Ising model on the 1/5-depleted square lattice, with J₁, J₁′, J₂′, W₁, W₂ and h

The infinite 1/5-depleted square lattice consists of the integer points (x, y) with x + 2y not divisible by 5, with metric R² = x² + y². Each site has a spin σ = ±1, and H = Σ J σᵢσⱼ + Σ W σᵢσⱼσₖ − Σ h σᵢ, counting each pair once, with couplings labelled by symmetry class. W₁ acts on every image of the right triangle (1,0), (0,1), (1,1) (1 per site). W₂ acts on every image of the right triangle (1,0), (2,0), (1,1) (1 per site).

class | R² | example | pairs per site
1 | 1 | (1,0) to (2,0) | 1
1′ | 1 | (0,1) to (1,1) | 1/2
2′ | 2 | (1,0) to (2,1), ends share 2 class-1 neighbours | 1/2

Bound the ground-state energy per site, E₀, for (J₁, J₁′, J₂′, W₁, W₂, h) = (6, −2, −1, −1, 2, 11), (4, 2, 1, 1, −1, 11) and (8, 3, 2, 1, −2, 17).

With spatial averages M = ⟨σ⟩, C = ⟨σᵢσⱼ⟩ and T = ⟨σᵢσⱼσₖ⟩, the energy per site is E = J₁C₁ + (1/2)J₁′C₁′ + (1/2)J₂′C₂′ + W₁T₁ + W₂T₂ − hM. An inequality that holds in every state of a small cluster can be averaged over all the cluster's symmetry images. That makes it a linear constraint on these moments in any configuration, periodic or not. Below, a, b, c, … are the values on a cluster's sites, in order, and brackets give the classes of their pairs. Each step adds a constraint that the last optimum violates, and minimizes E again. The steps were picked from a wider search, with the final certificate known.

For (6, −2, −1, −1, 2, 11), E = −11M + 6C₁ − C₁′ − (1/2)C₂′ − T₁ + 2T₂. Term by term, E ≥ −43/2 at the moments (M, C₁, C₁′, C₂′, T₁, T₂) = (1, −1, 1, 1, 1, −1).
On the pair a (1,0), b (2,0) [in class 1], L₁ = ⟨(1−a)(1−b)⟩ = 1 − 2M + C₁ ≥ 0. It was −2 at the last optimum; now linear programming gives E ≥ −21/2 at (0, −1, 1, 1, 1, −1).
On the right triangle a (1,0), b (0,1), c (1,1) [bc in class 1′; abc in T₁], ⟨(1+a)(1−b)(1+c) + (1+a)(1+b)(1−c)⟩ = 2 + 2M − 2C₁′ − 2T₁, so L₂ = 1 + M − C₁′ − T₁ ≥ 0. It was −1; now E ≥ −19/2 at (1, 1, 1, 1, 1, −1).
On (1,0), (2,0), (1,1) [bc in class 2′; abc in T₂], ⟨(1−a)(1−b)(1+c) + (1−a)(1+b)(1−c)⟩ = 2 − 2M − 2C₂′ + 2T₂, so L₃ = 1 − M − C₂′ + T₂ ≥ 0. It was −2; now E ≥ −9 at (0, −1, 1, 0, 0, −1).
On (1,0), (2,0), (1,1) [ab, ac in class 1; bc in 2′], ⟨(a+b+c)²⟩ = 3 + 4C₁ + 2C₂′ ≥ 1, as the sum is odd, so L₄ = 1 + 2C₁ + C₂′ ≥ 0. It was −1; now E ≥ −53/6 at (1/3, −1/3, 1, −1/3, 1/3, −1).
On the square a (1,0), b (2,0), c (1,1), d (2,1) [ab, ac, bd, cd in 1; ad, bc in 2′], ⟨(a+b+c+d−1)²⟩ = 5 − 8M + 8C₁ + 4C₂′ ≥ 1, so L₅ = 1 − 2M + 2C₁ + C₂′ ≥ 0. It was −2/3; now E ≥ −17/2 at (1, 1, 1, −1, 1, −1).
On (1,0), (2,1) [in class 2′], L₆ = ⟨(1−a)(1−b)⟩ = 1 − 2M + C₂′ ≥ 0. It was −2; now E ≥ −8 at (1/2, 0, 1, 0, 1/2, −1/2).
The certificate is E + 8 = (7/2)L₁ + L₂ + 2L₃ + (5/4)L₅ + (1/4)L₆, in which no term is negative. From above, a search of periodic cells suggests σ = −1 only where 3x + y ≡ 1, 4 mod 10 (8-site cell). Per cell 4 of 8, 0 of 4 and 2 of 4 pairs are antiparallel, which matches the optimum, so E₀ = −8.
Relative to the ordering energy (a uniformly random configuration’s energy minus this one’s), 8, the gap went 169%, 31%, 19%, 13%, 10%, 6.3%, 0, and dropping one constraint reopens it to 44% (L₁), 6.3% (L₂), 19% (L₃), 10% (L₅) or 6.3% (L₆). For general couplings the multipliers are (h − J₂′ − W₁ − 3W₂)/2 on L₁, −W₁ on L₂, W₂ on L₃, (2J₁ + J₂′ + W₁ + 3W₂ − h)/4 on L₅, (J₂′ + W₂ + h − 2J₁ − W₁)/4 on L₆ and (2W₁ − J₁′)/2 on (1 − C₁′). Varying h alone, the proof holds for 10 ≤ h ≤ 16. Below 10 the structure is beaten by σ = −1 only where 2x − y ≡ 1, 4 mod 5 (4-site cell), with moments (0, −1, 1, 1, 0, 0). Above 16 it is beaten by σ = +1 everywhere, with moments (1, 1, 1, 1, 1, 1).

For (4, 2, 1, 1, −1, 11), E = −11M + 4C₁ + C₁′ + (1/2)C₂′ + T₁ − T₂. With L₁ to L₆, E ≥ −19/2 at (1, 1, −1, 1, −1, 1).
On (0,1), (1,1) [in class 1′], L₇ = ⟨(1−a)(1−b)⟩ = 1 − 2M + C₁′ ≥ 0. It was −2; now E ≥ −15/2 at (1, 1, 1, 1, −1, 1).
On (1,0), (0,1), (1,1) [ac in class 1; abc in T₁], ⟨(1−a)(1−b)(1+c) + (1+a)(1−b)(1−c)⟩ = 2 − 2M − 2C₁ + 2T₁, so L₈ = 1 − M − C₁ + T₁ ≥ 0. It was −2; now E ≥ −43/6 at (1/3, −1/3, −1/3, 1/3, −1, 1).
On (1,0), (2,0), (1,1) [ab, ac in 1; bc in 2′; abc in T₂], L₉ = ⟨(1−a)(1−b)(1−c)⟩ = 1 − 3M + 2C₁ + C₂′ − T₂ ≥ 0. It was −4/3; now E ≥ −37/6 at (1/3, −1/3, −1/3, 1, −1, 1/3).
On a (0,−1), b (1,−1), c (1,0), d (2,0), e (−1,1), f (0,1), g (1,1), k (0,2), add these lines, whose means follow the arrows:
  −(a + b + f + g) → −4M
  ab − cg → 0, in class 1
  −(bc + fg) → −2C₁′
  −2(dg + ek) → −4C₂′
  ac − cf → 0, in a further class 2, with R² = 2
  2bf − 2ae → 0, in a further class 4, with R² = 5
  3cfg + 2(bcd + fgk) + abc → 8T₁
Over 2⁸ states the least sum is −10, so L₁₀ = 5 − 2M − C₁′ − 2C₂′ + 4T₁ ≥ 0. It was −4/3; now E ≥ −6 at (1/2, 0, 0, 1, −1/2, 1/2).
The certificate is E + 6 = (5/4)L₃ + (9/8)L₇ + (1/2)L₈ + (9/4)L₉ + (1/8)L₁₀ + (1/4)(1 − C₂′). Take σ = −1 only where 3x + y ≡ 1, 9 mod 10 (8-site cell). Per cell 4 of 8, 2 of 4 and 0 of 4 pairs are antiparallel, which matches the optimum, so E₀ = −6.
Relative to the ordering energy, 6, the gap went 58%, 25%, 19%, 2.8%, 0, and dropping one constraint reopens it to 25% (L₇), 8.3% (L₈), 19% (L₉) or 2.8% (L₁₀). Dropping just L₃ costs nothing. The simpler choice of σ = +1 everywhere has moments (1, 1, 1, 1, 1, 1), so the certificate's nonzero term is L₁₀ = 4, and it lies (1/8)·4 = 1/2 above the lower bound.

For (8, 3, 2, 1, −2, 17), E = −17M + 8C₁ + (3/2)C₁′ + C₂′ + T₁ − 2T₂. With L₁ to L₁₀, E ≥ −19/2 at (0, −1, −1, 1, −1, 0).
On the sites of L₈, ⟨(1−a)(1+b)(1−c) + (1+a)(1+b)(1+c)⟩ = 2 + 2M + 2C₁ + 2T₁, so L₁₁ = 1 + M + C₁ + T₁ ≥ 0. It was −1; now E ≥ −37/4 at (1/4, −1/2, −1/2, 1, −3/4, 1/4).
The certificate is E + 37/4 = (15/8)L₃ + (27/16)L₇ + (31/8)L₉ + (3/16)L₁₀ + (1/4)L₁₁ + (5/8)(1 − C₂′). Take σ = −1 only at (1,0), (3,0), (0,1), (2,1), (1,3), (0,4), with periods (4,−2), (2,4) (16-site cell). Per cell 12 of 16, 6 of 8 and 0 of 8 pairs are antiparallel, which matches the optimum, so E₀ = −37/4.
Relative to the ordering energy, 37/4, the gap went 2.7%, 0, and dropping one constraint reopens it to 14% (L₇), 24% (L₉), 2.7% (L₁₀) or 2.7% (L₁₁). Dropping just L₃ costs nothing. As M = 1/4 − (1/8)L₃ − (1/16)L₇ − (1/8)L₉ − (1/16)L₁₀ + (1/4)L₁₁ + (1/8)(1 − C₂′), any configuration within ε of E₀ has 1/4 − (1/3)ε ≤ M ≤ 1/4 + ε.

The searches whose results were kept took 0.6 s.